Sums of squares for a spin-½ chain with XYY, YYX, ZZ and Z terms

Each site n ∈ ℤ has a spin ½, with Pauli matrices Xₙ, Yₙ, Zₙ, and

H = Σₙ [XₙYₙ₊₁Yₙ₊₂ + YₙYₙ₊₁Xₙ₊₂ − 0.5 (ZₙZₙ₊₁ + Zₙ)].

Bound the ground-state energy per site, e, by writing H as a constant plus squares.

Bounds are rounded outwards (lower ones down, upper ones up), but values after ≈ are rounded to the nearest. Gaps come from the printed numbers.

Term by term, e ≥ −3. Anticommuting terms do better, with a term shared among its translates where that helps: ((1/3)X₁Y₂Y₃ + (1/3)X₂Y₃Y₄ + (1/3)X₃Y₄Y₅ − 0.5Z₃)² = 7/12 and ((1/3)Y₁Y₂X₃ + (1/3)Y₂Y₃X₄ + (1/3)Y₃Y₄X₅)² = 1/3, which leaves −0.5Z₁Z₂, so e ≥ −√(7/12) − 0.5 − √(1/3) ≥ −1.842.

A square A†A has a nonnegative mean, and a Pauli string's lies in [−1, 1]. Write ≃ for equality once summed over translates.
A = 2Z₁ − 6Z₂ − 2Z₃ − 2Z₄ + 3Z₂Z₃ + 2Z₁Z₂Z₃ + 3iX₂Y₃X₄ − 3iY₂Y₃Y₄ + 2Z₂Z₃Z₄ has A†A = 83 + 12Z₁ − 12Z₂ − 36Z₃ + 12Z₄ − 32Z₁Z₂ + 24Z₂Z₃ − 16Z₃Z₄ − 32Z₁Z₃ + 34Z₂Z₄ + 12Z₁Z₂Z₃ + 48X₂Y₃Y₄ + 48Y₂Y₃X₄ − 12Z₂Z₃Z₄ ≃ 83 − 24Z₁ − 24Z₁Z₂ + 2Z₁Z₃ + 48X₁Y₂Y₃ + 48Y₁Y₂X₃.
The summand of H is then ≃ (1/48) A†A − 83/48 − (1/24) Z₁Z₃, so e ≥ −83/48 − 1/24 = −85/48 ≈ −1.7708.

A better choice:
B = 10 − 4Z₃ − 2Z₁Z₃ + 4Y₁Y₂X₃ + 5Y₂Y₃X₄ + 5Y₃Y₄X₅ has B†B = 186 + 16Z₁ − 80Z₃ − 40Z₁Z₃ − 16X₁Y₂Y₃ + 80Y₁Y₂X₃ + 100Y₂Y₃X₄ + 100Y₃Y₄X₅ ≃ 186 − 64Z₁ − 40Z₁Z₃ − 16X₁Y₂Y₃ + 280Y₁Y₂X₃.
C = 8 − 3Z₃ − Z₁Z₃ + 3X₁Y₂Y₃ + 4X₂Y₃Y₄ + 4X₃Y₄Y₅ has C†C = 115 + 6Z₁ − 48Z₃ − 16Z₁Z₃ + 48X₁Y₂Y₃ − 6Y₁Y₂X₃ + 64X₂Y₃Y₄ + 64X₃Y₄Y₅ ≃ 115 − 42Z₁ − 16Z₁Z₃ + 176X₁Y₂Y₃ − 6Y₁Y₂X₃.
D = 1 − Z₁Z₂ − Z₂Z₃ + Z₁Z₃ has D†D = 4 − 4Z₁Z₂ − 4Z₂Z₃ + 4Z₁Z₃ ≃ 4 − 8Z₁Z₂ + 4Z₁Z₃.
The summand of H is then ≃ 0.0037 B†B + 0.006 C†C + 0.061 D†D − 1.6222 − 0.0112 Z₁ − 0.012 Z₁Z₂ + 0.0032 X₁Y₂Y₃, so e ≥ −1.6222 − 0.0112 − 0.012 − 0.0032 = −1.6486.

Matrix-product states of bond dimension χ give e ≤ −1.296 (χ = 2), −1.538 (χ = 4) and −1.543 (χ = 8 to 32). From its unrounded means, the best has ⟨B†B⟩ = 12, ⟨C†C⟩ = 8.1 and ⟨D†D⟩ = 0.067. With their weights these contribute 0.044 + 0.049 + 0.004 = 0.097 to its excess of about 0.106 over −1.6486, and the leftover strings the rest. The best product state found has −1.000, which puts the correlation energy at about 0.543. Gaps to −1.543 below are fractions of that.

A semidefinite program finds the best squares built from all strings, of limited length, in a window of sites, with leftover terms of H bounded by their size:

most factors | most sites spanned | window | strings | e ≥ | gap | time
1 | 1 | 4 | 13 | −3 | 268% | 0.01 s
1 | 1 | 12 | 37 | −3 | 268% | 0.01 s
2 | 2 | 4 | 40 | −1.858 | 58% | 0.01 s
2 | 2 | 10 | 112 | −1.738 | 36% | 0.05 s
2 | 3 | 6 | 100 | −1.650 | 20% | 0.04 s
3 | 3 | 4 | 112 | −1.642 | 18% | 0.03 s
3 | 3 | 6 | 208 | −1.632 | 16% | 0.1 s
2 | 3 | 10 | 184 | −1.615 | 13% | 0.1 s
3 | 3 | 8 | 304 | −1.570 | 5.0% | 0.6 s
3 | 3 | 12 | 496 | −1.560 | 3.1% | 6 s
3 | 4 | 6 | 397 | −1.632 | 16% | 0.7 s
4 | 4 | 6 | 640 | −1.632 | 16% | 3 s

So −1.560 ≤ e ≤ −1.543. The lower bound comes from the row (3, 3, 12), by a separate certificate that is not printed. The row (2, 3, 10) falls from −1.615 to −1.668 when the squares may not use Yₙ anywhere, −1.638 without XₙYₙ₊₁, −1.638 without YₙXₙ₊₁, −1.635 without ZₙXₙ₊₁, −1.635 without XₙZₙ₊₁, −1.624 without Xₙ, −1.623 without YₙZₙ₊₁ and −1.623 without ZₙYₙ₊₁. Other strings, which it uses no more than these, were not tested.

uncertified mean | best row's optimum | trial state
XₙYₙ₊₁Yₙ₊₂ | −0.437 | −0.414
YₙYₙ₊₁Xₙ₊₂ | −0.437 | −0.414
ZₙZₙ₊₁ | 0.769 | 0.787
Zₙ | 0.600 | 0.645
ZₙZₙ₊₂ | 0.569 | 0.590